Pairing of 30 active protons in the orbits above ²⁰⁸Pb: quasi-spin bounds

Above a frozen core, the model keeps six levels (h9/2, f7/2, i13/2, f5/2, p3/2, p1/2) at ε = 0, 0.9, 1.6, 2.8, 3.1, 3.6 MeV, with room for Ω = 5, 4, 7, 3, 2, 1 time-reversed pairs. All 30 protons are paired (seniority 0). With p_j pairs in level j, and S₊ = Σ S_j₊ creating a pair in any state,
H = 1.8 p₂ + 3.2 p₃ + 5.6 p₄ + 6.2 p₅ + 7.2 p₆ − G S₊S₋, G = 0.8 MeV.
Bound the lowest energy E in this sector.

Bounds are rounded outwards (lower ones down, upper ones up), and the terms that go into them to the safe side. Gaps come from the printed numbers, unless stated otherwise.

The levels are quasi-spins 5/2, 2, 7/2, 3/2, 1, 1/2, with S_j₊S_j₋ = p_j(Ω_j − p_j + 1). The Fermi sea p = (5, 4, 6, 0, 0, 0) gives E ≤ 26.4 − 0.8·(5·1 + 4·1 + 6·2) = 9.6. The total quasi-spin is ≤ 11, so its Casimir gives S₊S₋ ≤ 15·8 = 120 and E ≥ 26.4 − 0.8·120 = −69.6. The state φ that attains 120 fills each level to 15/22, and has energy (15/22)·66 − 96 ≤ −51.0.

Pair vibrations (RPA). Close the lowest three levels, with 16 pairs and energy 29.6. Let b = S_j₋/√Ω_j above and S_j₊/√Ω_j below. Then b†b is at most the number of excitations and [b, b†] ≤ 1, so Bogoliubov's sum of squares for true bosons, if stable, still bounds H from below. Give the bosons the coupling 0.081, and bound the other 0.719 of G by the Casimir. The modes solve
5/z + 4/(z − 1.8) + 7/(z − 3.2) + 3/(5.6 − z) + 2/(6.2 − z) + 1/(7.2 − z) = 1/0.081.
At z = 4.46 the left side is at most 1.122 + 1.504 + 5.556 + 2.632 + 1.150 + 0.365 < 1/0.081, so this chemical potential is stable, and the roots below that are ≤ 0.31, 2.08 and 4.46. Their shifts from the closed levels give the zero-point energy, and the missing pair counts at the chemical potential, so E ≥ 29.6 − 4.46 − (0.31 − 0) − (2.08 − 1.8) − (4.46 − 3.2) − 0.719·120 ≥ −63.0.

Schur complement. The state φ draws 15 of 22 places without replacement, so its energy variance is (15·7/21)·[307.44/22 − (66/22)²] ≤ 24.88. Orthogonal to φ the quasi-spin is ≤ 10, so S₊S₋ ≤ 14·7 and H ≥ 26.4 − 0.8·98 = −52. The lower root of (−51 − E)(−52 − E) = 24.88 gives E ≥ −56.52.

Two-level pieces. Write H as a sum of five pieces, each with one step of the spectrum and a share of G, so that E is at least the sum of their minima. With q pairs above level k, a piece is tridiagonal in q, for two quasi-spins that Perron–Frobenius makes maximal.
k | piece | quasi-spins | q | lowest ≥
1 | 1.8 q − 0.184 S₊S₋ | 5/2, 17/2 | 10 to 15 | −1.85
2 | 1.4 q − 0.184 S₊S₋ | 9/2, 13/2 | 6 to 13 | −10.24
3 | 2.4 q − 0.304 S₊S₋ | 8, 3 | 0 to 6 | −27.57
4 | 0.6 q − 0.064 S₊S₋ | 19/2, 3/2 | 0 to 3 | −6.62
5 | 1 q − 0.064 S₊S₋ | 21/2, 1/2 | 0 to 1 | −7.18
Piece 1 has diagonal (2.36, 4.16, 6.696, 9.968, 13.976, 18.72) and off-diagonal −0.184·(√385, 24, √585, √448, 15). Shifted by 1.85, its pivots are 4.21, 2.91, 1.85, 1.13, 2.44, 17 > 0.
Piece 4 has diagonal (−4.8, −4.968, −4.88, −4.536) and off-diagonal −0.064·(15, √336, √273). Shifted by 6.62, its pivots are 1.82, 1.15, 0.539, 0.0082 > 0.
Piece 5 has diagonal (−6.72, −6.232) and off-diagonal −0.064·(√105). Shifted by 7.18, its pivots are 0.460, 0.013 > 0.
Summing all five, E ≥ −53.46.

Barta. No off-diagonal element of H is positive, so E is at least the least local energy Hψ/ψ of any ψ > 0. With the amplitude Π x_j^p_j on each placement of the 15 pairs, Hψ/ψ = Σ 2ε_j p_j − G[15 + (Σ p_j/x_j)(Σ (Ω_j − p_j) x_j)]. For x = 1, 0.914, 0.846, 0.728, 0.706, 0.668, the five lowest of the 360 fillings p and the highest are
(5, 4, 6, 0, 0, 0): 26.4 − 0.8·(15 + 16.4686·5.11) ≥ −52.924
(0, 2, 7, 3, 2, 1): 62.4 − 0.8·(15 + 18.9132·6.828) ≥ −52.912
(2, 0, 7, 3, 2, 1): 58.8 − 0.8·(15 + 18.725·6.656) ≥ −52.907
(1, 1, 7, 3, 2, 1): 60.6 − 0.8·(15 + 18.8191·6.742) ≥ −52.903
(5, 4, 3, 3, 0, 0): 33.6 − 0.8·(15 + 17.04335·5.464) ≥ −52.900
(1, 4, 7, 0, 2, 1): 49.2 − 0.8·(15 + 17.98047·6.184) ≥ −51.753
So E ≥ −52.924.

The projected BCS state (S₁₊ + 0.91 S₂₊ + 0.84 S₃₊ + 0.73 S₄₊ + 0.7 S₅₊ + 0.66 S₆₊)¹⁵|0⟩/15! has a squared norm of about 1347, the t¹⁵ coefficient of (1 + t)⁵ (1 + 0.8281 t)⁴ (1 + 0.7056 t)⁷ (1 + 0.5329 t)³ (1 + 0.49 t)² (1 + 0.4356 t). It has ⟨p⟩ ≈ 3.77, 2.87, 4.77, 1.84, 1.19, 0.563 and, from unrounded values, Σ 2ε_j⟨p_j⟩ ≤ 42.1421 and ⟨S₊S₋⟩ ≥ 118.2048, so E ≤ 42.1421 − 0.8·118.2048 ≤ −52.421. Barta's least and greatest local energies Hψ/ψ for a converged ψ > 0 (360 components, 30 ms) give −52.423 ≤ E ≤ −52.422, with ⟨p⟩ ≈ 3.78, 2.86, 4.77, 1.84, 1.19, 0.564. That upper bound is a gain of 62.022 MeV on the sea, of which this projected state misses 0.0016%.

The column G = 0.8 gives the gap from each lower bound above to −52.422, as a share of that gain. The other two use their own gains, and retuned, unrounded bounds.
method | G = 0.2 | G = 0.8 | G = 3.2 | time
Casimir | 194% | 28% | 6.1% | <1 ms
bosons | 95% | 17% | 3.9% | 0.2 s
Schur | 152% | 6.6% | 0.041% | <1 ms
two-level pieces | 36% | 1.7% | 0.086% | 0.1 s
Barta | 21% | 0.81% | 0.040% | 50 ms